A ground-state bootstrap for a spin-½ chain with XYY, YZY and ZZ terms

Each site n ∈ ℤ has a spin ½, with Pauli matrices Xₙ, Yₙ, Zₙ, and

H = Σₙ [XₙYₙ₊₁Yₙ₊₂ + 0.5 YₙZₙ₊₁Yₙ₊₂ + ZₙZₙ₊₁].

Without a trial state, bound ⟨ZₙZₙ₊₂⟩ and the energy per site, e, in every translation-invariant ground state.

Bounds are rounded outwards (lower ones down, upper ones up). Widths and percentages come from the printed bounds.

A ground state is stationary and no local operator A can lower its energy, so ⟨[H, A]⟩ = 0 and ⟨A†[H, A]⟩ ≥ 0. Here

[H, Xₙ] = 2i(Zₙ₋₁Yₙ + YₙZₙ₊₁ − Xₙ₋₂Yₙ₋₁Zₙ − 0.5Yₙ₋₂Zₙ₋₁Zₙ − Xₙ₋₁ZₙYₙ₊₁ + 0.5Yₙ₋₁YₙYₙ₊₁ − 0.5ZₙZₙ₊₁Yₙ₊₂),
[H, Yₙ] = 2i(−Zₙ₋₁Xₙ − XₙZₙ₊₁ − 0.5Yₙ₋₁XₙYₙ₊₁ + ZₙYₙ₊₁Yₙ₊₂),
[H, Zₙ] = 2i(Xₙ₋₂Yₙ₋₁Xₙ + 0.5Yₙ₋₂Zₙ₋₁Xₙ + Xₙ₋₁XₙYₙ₊₁ + 0.5XₙZₙ₊₁Yₙ₊₂ − YₙYₙ₊₁Yₙ₊₂).

A semidefinite program over locally translation-invariant density matrices on four spins gives only ⟨ZₙZₙ₊₂⟩ ≥ −1. Each line adds one equation, or the real part of one inequality, rescaled and with its strings translated to the origin. It was picked for its gain and brevity, from up to 12 violated ones tried at that step. Its value at the previous optimum and the program's new bound follow. Any last steps that gained almost nothing are left out.
- A = X₁Y₂ − Y₁X₂: ⟨2Z₁Z₂ − 2Z₁Z₃ + X₁X₂X₃ + 2X₁Y₂Y₃ + Y₁Z₂Y₃⟩ ≤ 0 (was 2.00), and now ⟨ZₙZₙ₊₂⟩ ≥ −0.792.
- A = Y₁ + 2iX₁X₂ + 2iY₁Y₂: ⟨4X₁Z₂ − 4Z₁X₂ − 36Z₁Z₂ − 8Z₁X₃ + 32Z₁Z₃ − 34X₁Y₂Y₃ + 18Y₁X₂Y₃ − 9Y₁Z₂Y₃ − 4Z₁Y₂Y₃⟩ ≥ 0 (was −8.38), and now ⟨ZₙZₙ₊₂⟩ ≥ −0.761.

Starting afresh from e ≤ 1.381:
- A = 2X₂ − iZ₁Y₂: ⟨20Z₁Z₂ + 8Z₁Z₃ − 8X₁X₂X₃ + 24X₁Y₂Y₃ + 8Y₁X₂Y₃ + 13Y₁Z₂Y₃⟩ ≤ −8 (was 42.87), and now e ≤ 0.078.
- A = 2Y₂ + iZ₁X₂: ⟨20Z₁Z₂ + 8Z₁Z₃ + 10X₁Y₂Y₃ + 7Y₁Z₂Y₃⟩ ≤ −8 (was 6.64), and now e ≤ 0.012.
- A = X₁Y₂ − Y₁X₂: ⟨2Z₁Z₂ − 2Z₁Z₃ + X₁X₂X₃ + 2X₁Y₂Y₃ + Y₁Z₂Y₃⟩ ≤ 0 (was 1.92), and now e ≤ −0.203.
The short conditions tried left ⟨ZₙZₙ₊₂⟩ ≤ 1 almost or wholly unchanged.

The state may be averaged over complex conjugation and over the Pauli strings that commute with H, which settles many equations. With the remaining ones that fit the window (for single strings A within it), and the inequalities of all A on k adjacent spins, the bounds are as follows. Widths are those of e, relative to the estimate |e| ≈ 1.24788 from the trial state below.

spins | k | equations | ⟨ZₙZₙ₊₂⟩ | e | width / |e| | time
3 | 1 | 1 | −1 to 1 | −2.042 to 0.001 | 164% | 0.07 s
4 | 2 | 5 | −0.718 to 1 | −1.381 to −0.333 | 84% | 0.2 s
5 | 3 | 22 | −0.328 to 0.903 | −1.370 to −0.710 | 53% | 1 s
6 | 3 | 92 | −0.278 to 0.822 | −1.370 to −0.715 | 52% | 22 s

A matrix-product state of bond dimension 32 has ⟨ZₙZₙ₊₂⟩ = 0.6666 and proves e ≤ −1.24788. On five spins:

conditions | ⟨ZₙZₙ₊₂⟩
equations only | −1 to 1
equations, k = 1 | −1 to 1
equations, k = 2 | −0.622 to 0.984
equations, k = 3 | −0.328 to 0.903
e ≤ −1.24788 only | 0.219 to 0.926
equations, k = 3, e ≤ −1.24788 | 0.245 to 0.888

The interval from commutators, of width 1.231, is 1.7 times wider than the one from the trial energy, of width 0.707. On five spins positivity alone gives e ≥ −1.370, and commutators add nothing to these digits. Without a trial state, the best bounds are −0.278 ≤ ⟨ZₙZₙ₊₂⟩ ≤ 0.822 and −1.370 ≤ e ≤ −0.715. They come from the first table's row for six spins. The programs' certificates are not printed.